A donor in a flat parabolic dot

The confinement has ω_x = 0.25 and ω_y = 2. In effective atomic units and without spin, H = ½p² + 0.03125x² + 2y² − 1/r. Enclose E, the lowest level with odd parity under x → −x and even parity under y → −y, in the 2D continuum.

Bounds, including intermediate ones, are rounded outwards (lower ones down, upper ones up). Gaps and percentages come from the printed numbers.

Expanded, H = H₀ − 1/r with H₀ = ½p² + 0.03125x² + 2y². Its normal modes have Ω = 0.25 along x, with one quantum of 0.25 for the odd parity; Ω = 2 along y. So its spectrum in the sector starts at E₀ = 1.375.

Dropping the harmonic terms leaves the Coulomb level n = 3/2, so E ≥ −2/9. Giving 0.24p² to the attraction puts its level n = 3/2 at −(2/9)/0.48. Then H₀ − 0.24p² starts at 1.375·√0.52 ≥ 0.9915. Together, E ≥ 0.5285. From above, the trial function r e^(−λr) with n, abs(m) = 3/2, 1 has ⟨H⟩ = 0.5λ² − (2/3)λ + (335/128)/λ², and λ = 1.7 gives E ≤ 1.2173.

To prove E ≥ ε, show that H − ε has no negative eigenvalue. For a share t of the kinetic energy, write H − ε = [t(p² + λ²)/2 − 1/r] + W. The bracket is diagonal in the Sturmians, which are Coulomb functions with the common exponent λ and ⟨1/r⟩ = 1. Its entries are tλn − 1, with n = radial nodes + |m| + ½, so only the first few are negative. If W ≥ 0, then W ≥ WP(PWP)⁻¹PW for any projector P (Aronszajn), and with P on a few Sturmians that leaves a finite matrix. For one function φ, with w = ⟨s, Wφ⟩ on each Sturmian s, the determinant changes sign, so that one negative eigenvalue is lifted, if ⟨φ, Wφ⟩ + Σw²/(tλn − 1) < 0. Sturmians left out of a table have w = 0.

Take t = 0.27, λ = 2 and ε = 0.628. Then H₀ − 0.135p² starts at 1.375·√0.73 ≥ 1.1748. That is at least ε + tλ²/2 = 1.168, so W ≥ 0. For the single Sturmian φ with n, abs(m) = 3/2, 1,
  Wφ = [2.19/r − 2.628 + 0.03125x² + 2y²]φ.
The table has each operator's element between s and φ at λ = 1. By scaling, w is their sum with the weights −2.628/2 = −1.314, 0.03125/2³ ≈ 0.0039063 and 2/2³ = 0.25, plus 2.19 for s = φ.
s (n, abs(m)) | overlap | x² | y² | w | tλn − 1 | w²/(tλn − 1)
3/2, 1 | 3/2 | 45/8 | 15/8 | 0.70972 | −0.19 | −2.6511
5/2, 1 | −√3/2 | −45√3/8 | −15√3/8 | 0.28800 | 0.35 | 0.23698
7/2, 1 | 0 | 45√6/16 | 15√6/16 | 0.60101 | 0.89 | 0.40586
7/2, 3 | 0 | 21√10/16 | −21√10/16 | −1.0214 | 0.89 | 1.1722
9/2, 1 | 0 | −9√10/16 | −3√10/16 | −0.15518 | 1.43 | 0.016840
9/2, 3 | 0 | −3√70/16 | 3√70/16 | 0.38606 | 1.43 | 0.10423
The last column and ⟨φ, Wφ⟩ = 0.70972 add up to −0.0053 < 0. That lifts the bracket's only negative entry, so E ≥ 0.628.

Now P takes all Sturmians with n ≤ N. The upper bound is Rayleigh–Ritz's in the same shells, with its own λ, and both are checked in interval arithmetic.
N | functions | λ | t | lower | upper | gap/binding | seconds, given λ
3/2 | 1 | 2.1 | 0.25 | 0.632 | 1.22 | 0.90 | 0.009
5/2 | 2 | 1.6 | 0.345 | 0.671 | 1.11 | 0.67 | 0.01
7/2 | 4 | 2.4 | 0.19 | 0.690 | 0.83 | 0.21 | 0.01
11/2 | 9 | 3 | 0.127 | 0.710 | 0.748 | 0.058 | 0.01
15/2 | 16 | 3 | 0.1254 | 0.7209 | 0.7301 | 0.014 | 0.02
21/2 | 30 | 3 | 0.125 | 0.72327 | 0.7250 | 0.0027 | 0.03
29/2 | 56 | 2.5 | 0.1694 | 0.723575 | 0.723686 | 1.7e-4 | 0.04
41/2 | 110 | 4 | 0.07486 | 0.7236207 | 0.72362275 | 3.1e-6 | 0.09
57/2 | 210 | 5 | 0.04936 | 0.723621981 | 0.723622018 | 5.7e-8 | 0.2
The binding energy obeys 0.651377982 ≤ E₀ − E ≤ 0.651378019, and relative gaps use its lower end. The earlier lower bounds fall short of the best upper one by 145% (free atom), 30% (shared kinetic energy) and 15% (one-function projection).

Keeping only the lowest angular momenta, at N = 29/2 and the same λ, with t searched afresh:
max abs(m) | its weight in ψ at N = 57/2 (uncertified) | lower | upper
1 | 0.8544 | 0.662 | 1.08
3 | 0.1220 | 0.710 | 0.805
5 | 0.0196 | 0.7209 | 0.745
7 | 0.0034 | 0.72303 | 0.7287
9 | 6.0e-4 | 0.72347 | 0.7249

The best Ritz function's moments (uncertified), with the first trial's in brackets, are ⟨1/r⟩ ≈ 0.797 (1.13), ⟨x²⟩ ≈ 2.87 (1.30) and ⟨y²⟩ ≈ 0.236 (0.433).

Other levels, bounded the same way:
sector | level | lower | upper | level − E ≥ | ≤
even in x, even in y | 1 | −1.71213 | −1.71191 | −2.43576 | −2.43553
even in x, odd in y | 1 | 2.07557 | 2.07558 | 1.35194 | 1.35196
odd in x, odd in y | 1 | 2.83510 | 2.83513 | 2.11147 | 2.11151

Varying a factor on the confining frequencies:
factor | E₀ | binding at least | at most
0.3 | 0.4125 | 0.42698 | 0.42699
0.7 | 0.9625 | 0.56916 | 0.56917
1 | 1.375 | 0.65137 | 0.65138
1.4 | 1.925 | 0.74458 | 0.74459